An electron in a layer with a Coulomb-like wall potential and an electric field: local-energy bounds

In effective atomic units, H = −½ d²/dz² + 1/z + 0.25z acts in the 1D continuum region 0 < z < 4, with ψ = 0 on both walls. The electric force is 0.25, towards the left wall. Bound E, the second level, from both sides.

Bounds, including intermediate ones, are rounded outwards (lower ones down, upper ones up). Gaps and shortfalls come from the printed numbers.

Since 1/z + 0.25z ≥ 1, and the second level without it is at least 1.233, E ≥ 2.233.

Put z = 4x and write ψ = f(x). On 0 < x < 1,
  Hf = [−x f″ + (8 + 32x²)f]/(32x).
The boundary conditions are f(0) = 0 and f(1) = 0. Any such f with one simple node and a bounded local energy e = Hf/f is the second eigenfunction of H − e, with eigenvalue 0, so E lies between the extremes of e. The node is put at x = 10/19. For e to stay finite, f needs f″(0) = 8f′(0), f″(1) = 0 and f″(10/19) = 0.

The simplest choice is f = 215000x + 860000x² − 5085100x³ + 6162895x⁴ − 1941971x⁵ − 210824x⁶ = x(1 − x)(10 − 19x)(21500 + 148350x − 119145x² − 11096x³). Then e = (934765 + 16930x + 1164608x² − 953160x³ − 88768x⁴)/(172000 + 1186800x − 953160x² − 88768x³), which is least near x = 0.48 and greatest at x = 0, so 2.14 ≤ E ≤ 5.44.

Degree 7 allows:
  f = x(1 − x)(10 − 19x)(500 + 3450x + 4685x² − 14232x³ + 6650x⁴) = 5000x + 20000x² − 43700x³ − 212635x⁴ + 568243x⁵ − 463258x⁶ + 126350x⁷,
  f′ = 5000 + 40000x − 131100x² − 850540x³ + 2841215x⁴ − 2779548x⁵ + 884450x⁶,
  f″ = 40000 − 262200x − 2551620x² + 11364860x³ − 13897740x⁴ + 5306700x⁵,
  32x·Hf = 422200x² + 2362020x³ − 12425940x⁴ + 17045284x⁵ − 15817084x⁶ + 19194576x⁷ − 14824256x⁸ + 4043200x⁹,
  e = (10555 + 89660x − 70689x² + 50780x³ − 113856x⁴ + 53200x⁵)/(4000 + 27600x + 37480x² − 113856x³ + 53200x⁴).
Expand both polynomials in x^j(1 − x)^(5 − j):
j | numerator | denominator | ratio
0 | 10555 | 4000 | 2.639
1 | 142435 | 47600 | 2.992
2 | 393501 | 187880 | 2.094
3 | 482223 | 204184 | 2.362
4 | 187052 | 68328 | 2.738
5 | 19650 | 8424 | 2.333
The denominators are positive, so f has no other zero and e is a weighted mean of the ratios. Rows 2 and 1, rounded outwards, prove 2.094 ≤ E ≤ 2.993. Subdivision sharpens that to 2.332 ≤ E ≤ 2.723, with e least at x = 1.

Degree 9 does better:
  f = x(1 − x)(10 − 19x)(400 + 2760x + 4116x² − 5562x³ − 13478x⁴ + 19096x⁵ − 6441x⁶) = 4000x + 16000x² − 31280x³ − 122544x⁴ + 104722x⁵ + 476144x⁶ − 874276x⁷ + 549613x⁸ − 122379x⁹,
  f′ = 4000 + 32000x − 93840x² − 490176x³ + 523610x⁴ + 2856864x⁵ − 6119932x⁶ + 4396904x⁷ − 1101411x⁸,
  f″ = 32000 − 187680x − 1470528x² + 2094440x³ + 14284320x⁴ − 36719592x⁵ + 30778328x⁶ − 8811288x⁷,
  32x·Hf = 315680x² + 1348288x³ − 2562792x⁴ − 14447504x⁵ + 36607336x⁶ − 34421432x⁷ + 28444800x⁸ − 28955864x⁹ + 17587616x¹⁰ − 3916128x¹¹,
  e = (3946 + 28297x + 42529x² − 111024x³ + 54817x⁴ − 60353x⁵ + 76384x⁶ − 25764x⁷)/(1600 + 11040x + 16464x² − 22248x³ − 53912x⁴ + 76384x⁵ − 25764x⁶).
Expand both polynomials in x^j(1 − x)^(7 − j):
j | numerator | denominator | ratio
0 | 3946 | 1600 | 2.466
1 | 55919 | 22240 | 2.514
2 | 295177 | 116304 | 2.538
3 | 664186 | 281672 | 2.358
4 | 740061 | 298536 | 2.479
5 | 370565 | 145000 | 2.556
6 | 86082 | 36036 | 2.389
7 | 8832 | 3564 | 2.478
Rows 3 and 5 prove 2.358 ≤ E ≤ 2.556. Subdivision sharpens that to 2.453 ≤ E ≤ 2.497, with e least near x = 0.93.

The next level is Δ ≈ 1.65 higher. Polynomials that share a numerical solution's node, near x = 0.5264, are fitted to flatten e about its energy. Checked exactly, they give:
degree | lower | upper | gap/Δ | seconds
8 | 2.33 | 2.63 | 0.18 | 0.01
10 | 2.460 | 2.478 | 0.011 | 0.02
12 | 2.46920 | 2.46978 | 3.5e-4 | 0.03
14 | 2.4694914 | 2.4694991 | 4.7e-6 | 0.04
17 | 2.469495162 | 2.469495262 | 6.1e-8 | 0.06

At E ≈ 2.4695 the eigenfunction's series begins x + 4x² − 7.84x³ − 28.9x⁴ + 25.8x⁵, and f/4000 begins x + 4x² − 7.82x³ − 30.6x⁴ + 26.2x⁵. The printed f of degree 9 has ⟨z⟩ ≈ 2.065, against 2.072 for the eigenfunction (both uncertified). Its bounds are 0.027 Δ apart, while its mean energy is only 1.6e-5 Δ above E (from unrounded values). With the node held at 10/19, the fit of degree 17 gives only 2.4688 ≤ E ≤ 2.4702, a gap of 8.5e-4 Δ. The comparison bound falls short of the best upper bound by 0.14 Δ (potential's minimum).

Local-energy bounds on the same level with ∂ψ/∂z = −σψ at z = 4:
σ | lower | upper
0 | 1.8845 | 1.8846
0.2 | 1.9397 | 1.9398
2 | 2.2212 | 2.2213
∞ (ψ = 0) | 2.4694 | 2.4695